The third gap of the optical superlattice 1.5 cos 4x + 1.5 cos 6x − 1.5 cos 8x

An atom on the infinite line has H = −d²/dx² + V with V = 1.5 cos 4x + 1.5 cos 6x − 1.5 cos 8x, of period π, in recoil units. Bound the gap between bands 3 and 4.

Bounds are rounded outwards (lower ones down, upper ones up). Percentages, and bounds on the gap for this V, come from the printed numbers.

V is even, so by Floquet theory gap n lies between the levels aₙ and bₙ that grow out of cos nx and sin nx. Here they are a₃ and b₃, of antiperiod π. Subdividing the period proves V ≥ v = −3.33, against −4.5 from the amplitudes alone.

a₃ is the second level among cos x, cos 3x, cos 5x, …, where
V cos x = 0.75 cos 3x + 1.5 cos 5x − 0.75 cos 9x
V cos 3x = 0.75 cos x + 0.75 cos 3x − 0.75 cos 5x + 0.75 cos 7x + 0.75 cos 9x − 0.75 cos 11x
V cos 5x = 1.5 cos x − 0.75 cos 3x + 0.75 cos 9x + 0.75 cos 11x − 0.75 cos 13x
Twice the mean of f(H − E)g, for f and g up to cos 5x, is the matrix

  [1 − E, 0.75, 1.5]
  [0.75, 9.75 − E, −0.75]
  [1.5, −0.75, 25 − E]

At E = 9.789 its pivots in Gaussian elimination (exact in sign) are −8.79, 0.0250 and −0.00803. As two are negative, min–max gives a₃ < 9.789. On the omitted waves H − E ≥ q² + v − E, where q ≥ 7 is the wave number. So the Schur complement is at least the matrix minus Σ uuᵀ/(q² + v − E), with u each wave's column of couplings. For the lower bound take E = 9.761:

omitted | u | denominator
cos 7x | (0, 0.75, 0) | 49 − 3.33 − 9.761 = 35.909
cos 9x | (−0.75, 0.75, 0.75) | 81 − 3.33 − 9.761 = 67.909
cos 11x | (0, −0.75, 0.75) | 121 − 3.33 − 9.761 = 107.909
cos 13x | (0, 0, −0.75) | 169 − 3.33 − 9.761 = 155.909

The entries that change are
(1, 1): −8.761 − 0.5625/67.909 ≈ −8.76928
(1, 2): 0.75 + 0.5625/67.909 ≈ 0.75828
(1, 3): 1.5 + 0.5625/67.909 ≈ 1.50828
(2, 2): −0.011 − 0.5625/35.909 − 0.5625/67.909 − 0.5625/107.909 ≈ −0.04016
(2, 3): −0.75 − 0.5625/67.909 + 0.5625/107.909 ≈ −0.75307
(3, 3): 15.239 − 0.5625/67.909 − 0.5625/107.909 − 0.5625/155.909 ≈ 15.22190

The pivots become −8.77, 0.0254 and 0.223. As only one is negative, a₃ ≥ 9.761.

b₃ is the second level among sin x, sin 3x, sin 5x, …, where
V sin x = −0.75 sin 3x + 1.5 sin 7x − 0.75 sin 9x
V sin 3x = −0.75 sin x − 0.75 sin 3x + 0.75 sin 5x + 0.75 sin 7x + 0.75 sin 9x − 0.75 sin 11x
V sin 5x = 0.75 sin 3x + 0.75 sin 9x + 0.75 sin 11x − 0.75 sin 13x
Up to sin 5x the matrix is

  [1 − E, −0.75, 0]
  [−0.75, 8.25 − E, 0.75]
  [0, 0.75, 25 − E]

At E = 8.294 its pivots are −7.29, 0.0331 and −0.279. As two are negative, b₃ < 8.294. For the lower bound take E = 8.269:

omitted | u | denominator
sin 7x | (1.5, 0.75, 0) | 49 − 3.33 − 8.269 = 37.401
sin 9x | (−0.75, 0.75, 0.75) | 81 − 3.33 − 8.269 = 69.401
sin 11x | (0, −0.75, 0.75) | 121 − 3.33 − 8.269 = 109.401
sin 13x | (0, 0, −0.75) | 169 − 3.33 − 8.269 = 157.401

The entries that change are
(1, 1): −7.269 − 2.25/37.401 − 0.5625/69.401 ≈ −7.337264
(1, 2): −0.75 − 1.125/37.401 + 0.5625/69.401 ≈ −0.771974
(1, 3): 0 + 0.5625/69.401 ≈ 0.008105
(2, 2): −0.019 − 0.5625/37.401 − 0.5625/69.401 − 0.5625/109.401 ≈ −0.047286
(2, 3): 0.75 − 0.5625/69.401 + 0.5625/109.401 ≈ 0.747037
(3, 3): 16.731 − 0.5625/69.401 − 0.5625/109.401 − 0.5625/157.401 ≈ 16.714180

The pivots become −7.34, 0.0339 and 0.307. As only one is negative, b₃ ≥ 8.269.

So 1.467 ≤ a₃ − b₃ ≤ 1.52. With other numbers of waves in each sector:

waves | b₃ | a₃ | uncertainty/gap | time
2 | [8.261, 8.327] | [9.754, 9.814] | 8.4% | 2 ms
3 | [8.269, 8.294] | [9.761, 9.789] | 3.6% | 2 ms
4 | [8.270, 8.285] | [9.762, 9.775] | 1.9% | 2 ms
5 | [8.2706, 8.2764] | [9.7628, 9.7678] | 0.72% | 2 ms
6 | [8.2707999, 8.2708023] | [9.762964, 9.762983] | 0.0014% | 2 ms
7 | [8.2707999, 8.2708010] | [9.7629644, 9.7629658] | 0.00017% | 3 ms

The gap therefore lies in [1.4921634, 1.4921659].

Perturbatively, a₃ − b₃ is about twice the amplitude for scattering from wave number −3 to 3. Keeping only forward steps:
−3 → 3: 0.75
Twice that is about 1.50, which is 1.01 times the true value.

Changing one amplitude:

amplitude of cos 8x | a₃ − b₃
1.5 | [1.46, 1.47]
0 | [1.48, 1.49]
−0.75 | [1.48, 1.49]
−1.5 | [1.49, 1.50]
−3 | [1.50, 1.51]
−4.5 | [1.50, 1.51]